Band bottom of a rhombohedral array of antidots with space group R3̄m

A particle in the infinite continuum has H = −∇²/(4π²) + V. The cell is spanned by two unit vectors 120° apart and a perpendicular one of length 2, with extra translations (2/3, 1/3, 1/3) and (1/3, 2/3, 2/3). With centres in fractional coordinates, V = 0.4 in balls of radius 0.23 centred at (0, 0, 4/15) and (0, 0, 11/15); and V = 0 elsewhere. Bound its least energy E₀.

Bounds are rounded outwards (lower ones down, upper ones up), and each term in a sum's upper bound is rounded up. Percentage widths come from the printed numbers.

The balls fill f = 6×(4π/3)×0.23³/(2×√3/2) ≈ 0.176548 of the cell. So ⟨V⟩ ≈ 0.070619, its variance is σ² ≈ 0.02326, and 0 ≤ E₀ ≤ 0.07062. Wave vectors are listed in the reciprocal basis, so exp(2πi G·r) is periodic for integers G = (h, j, l) with j + l − h divisible by 3, and |G|² = (4/3)[h² + hj + j² + 0.1875l²]. The ground state is periodic, and every wave but the constant has kinetic energy t = |G|² ≥ 19/12. Temple's bound is ⟨V⟩ − σ²/(19/12 − ⟨V⟩) ≥ 0.0552. Capping all those t at 19/12 lowers H to 19/12 + V minus 19/12 times the projector on the constant. So E is a lower bound if 19/12 + V − E is positive, with harmonic mean at least 19/12. At E = 0.05807 that mean is 1/(0.176548/(19/12 + 0.34193) + 0.823452/(19/12 − 0.05807)) ≈ 1.583341.

The Fourier coefficients are V(G) = V f F S, where F = 3(sin x − x cos x)/x³ at x = 2π|G| × radius, and S is the mean of exp(−2πi G·r) over the centres. Let w sum |V(G)|² over a set of equivalent G, so that by Parseval the w total σ². Off the constant, H ≥ t, so by the Schur complement any E below 19/12 with Σ w/(t − E) ≤ ⟨V⟩ − E is a lower bound. Try E = 0.06361, with F and w calculated from unrounded values:

G | count | t | x | F | S | w | w/(t − 0.06361) ≤
(1, 0, 1) | 6 | 19/12 | 1.82 | 0.706 | −0.105 | 0.000163 | 0.000108
(0, 0, 3) | 2 | 2.25 | 2.17 | 0.602 | 0.309 | 0.000346 | 0.000159
(0, 1, 2) | 6 | 7/3 | 2.21 | 0.590 | −0.978 | 0.009975 | 0.004395
(1, 1, 0) | 6 | 4 | 2.89 | 0.379 | 1 | 0.004292 | 0.001091
(1, 0, 4) | 6 | 16/3 | 3.34 | 0.248 | 0.914 | 0.001542 | 0.000293
(0, 2, 1) | 6 | 67/12 | 3.41 | 0.227 | −0.105 | 1.69×10⁻⁵ | 0.000004
(1, 1, 3) | 12 | 6.25 | 3.61 | 0.176 | 0.309 | 0.000177 | 0.000029
(2, 0, 2) | 6 | 19/3 | 3.64 | 0.170 | −0.978 | 0.000827 | 0.000132

The remaining 0.00592, or 25% of σ², has t ≥ 91/12 and adds at most 0.000788. The total, 0.006999, is under ⟨V⟩ − E ≥ 0.007009, so E₀ ≥ 0.06361, which beats 0.05807.

Now keep all waves below t = Λ, and write [g] for a function's matrix in them. Schur's bound subtracts ([V²] − [V]²)/(Λ − E) from [V]. Capping the kinetic energy at Λ replaces [V] by [1/(Λ + V − E)]⁻¹ − Λ + E, since a positive g is at least [1/g]⁻¹. Either way, E is a lower bound if t plus that matrix has no eigenvalue below E.

waves | Λ | Ritz (upper) | Schur | capped | width/(⟨V⟩ − E₀) | time
1 | 19/12 | 0.071 | 0.055 | 0.058 | 224% | 4 ms
15 | 4 | 0.0663 | 0.0633 | 0.0635 | 48% | 5 ms
51 | 91/12 | 0.06499 | 0.06424 | 0.06427 | 12% | 9 ms
155 | 16 | 0.06492 | 0.06462 | 0.06462 | 5.2% | 36 ms
391 | 30.25 | 0.06485 | 0.06473 | 0.06473 | 2.1% | 0.2 s
999 | 667/12 | 0.064818 | 0.064776 | 0.064776 | 0.72% | 3.2 s

So 0.064776 ≤ E₀ ≤ 0.064818. The table's percentages take ⟨V⟩ − E₀ as 0.005801. From 155 waves on, the width falls about as Λ^−1.6. The Ritz state has kinetic energy 0.0054, and 15% of its weight in the balls, which fill 18%.

Second-order perturbation theory has Σw/t ≈ 0.000103 + 0.000154 + 0.004275 + 0.001073 + 0.000289 + 0.000003 + 0.000028 + 0.000131, plus at most 0.000781. Its energy, in [0.06378, 0.06457], is provably too low.

At other strengths:

V scaled by | ⟨V⟩ | capped, one wave | E₀ from 391 waves
−1 | −0.07062 | −0.08796 | [−0.07743, −0.07729]
0.25 | 0.01765 | 0.01677 | [0.017266, 0.017274]
1 | 0.07062 | 0.05807 | [0.06473, 0.06485]
4 | 0.28248 | 0.14731 | [0.2055, 0.2069]